Ground-state phase diagram of the Ising model on the square lattice

The infinite square lattice consists of the integer points (x, y), with metric R² = x² + y². Each site has a spin σ = ±1, and H = Σ J σᵢσⱼ + Σ Y σᵢσⱼσₖσₗ, counting each pair once, with couplings labelled by symmetry class. Y acts on every image of the square (0,0), (1,0), (0,1), (1,1) (1 per site).

class | R² | example | pairs per site
1 | 1 | (0,0) to (1,0) | 2
2 | 2 | (0,0) to (1,1) | 2

Bound the ground-state energy per site, E₀, for all real J₁, J₂ and Y.

With spatial averages C = ⟨σᵢσⱼ⟩ and U = ⟨σᵢσⱼσₖσₗ⟩, the energy per site is E = 2J₁C₁ + 2J₂C₂ + YU. An inequality that holds in every state of a small cluster can be averaged over all the cluster's symmetry images. That makes it a linear constraint on these moments in any configuration, periodic or not. Below, a, b, c, … are the values on a cluster's sites, in order, and brackets give the classes of their pairs.

On the square a (0,0), b (1,0), c (0,1), d (1,1), add these lines, whose means follow the arrows:
  −(ad + bc) → −2C₂
  abcd → U
Over 2⁴ states the least sum is −1, so L₁ = 1 − 2C₂ + U ≥ 0.
On the square a (0,0), b (1,0), c (0,1), d (1,1) [ab, ac, bd, cd in class 1; ad, bc in 2; abcd in U], ⟨(1−a)(1+b)(1+c)(1−d) + (1+a)(1−b)(1−c)(1+d)⟩ = 2 − 8C₁ + 4C₂ + 2U, so L₂ = 1 − 4C₁ + 2C₂ + U ≥ 0.
On the sites of L₂, ⟨(1−a)(1−b)(1−c)(1−d) + (1+a)(1+b)(1+c)(1+d)⟩ = 2 + 8C₁ + 4C₂ + 2U, so L₃ = 1 + 4C₁ + 2C₂ + U ≥ 0.

These, with the obvious 1 − U ≥ 0, enclose a polytope with 4 vertices. As E is linear, its least value at a vertex bounds E₀ from below.

vertex | k with Lₖ = 0 | C₁ | C₂ | U | E
I | 1, 2 | 1 | 1 | 1 | 2J₁ + 2J₂ + Y
II | 2, 3 | 0 | −1 | 1 | Y − 2J₂
III | 1, 3 | −1 | 1 | 1 | 2J₂ + Y − 2J₁
IV | 1, 2, 3 | 0 | 0 | −1 | −Y

Periodic structures realize these:
I: σ = +1 everywhere.
II: σ = −1 only where y ≡ 0 mod 2 (2-site cell).
III: σ = −1 only where x + y ≡ 0 mod 2 (2-site √2×√2 cell).
IV: σ = −1 only at (0,0), with periods (2,0), (0,2) (4-site 2×2 cell).

As all 4 are realized, the bound is always exact. A realized vertex is a ground state wherever no adjacent vertex (in brackets) is lower:
I: J₁ + 2J₂ ≤ 0 (II), J₁ ≤ 0 (III), J₁ + J₂ + Y ≤ 0 (IV).
II: J₁ + 2J₂ ≥ 0 (I), 2J₂ ≥ J₁ (III), J₂ ≥ Y (IV).
III: J₁ ≥ 0 (I), J₁ ≥ 2J₂ (II), J₁ ≥ J₂ + Y (IV).
IV: J₁ + J₂ + Y ≥ 0 (I), Y ≥ J₂ (II), J₂ + Y ≥ J₁ (III).

The last table starts from the box in which each moment has its own range, and admits the Lₖ by cluster size. It counts the region's vertices and those that a structure realizes. The searches whose results were kept took 0.03 s, with candidate clusters and inequalities already listed.

inequalities | vertices | realized | relative volume
none | 8 | 2 | 6.00
up to 4 sites | 4 | 4 | 1.00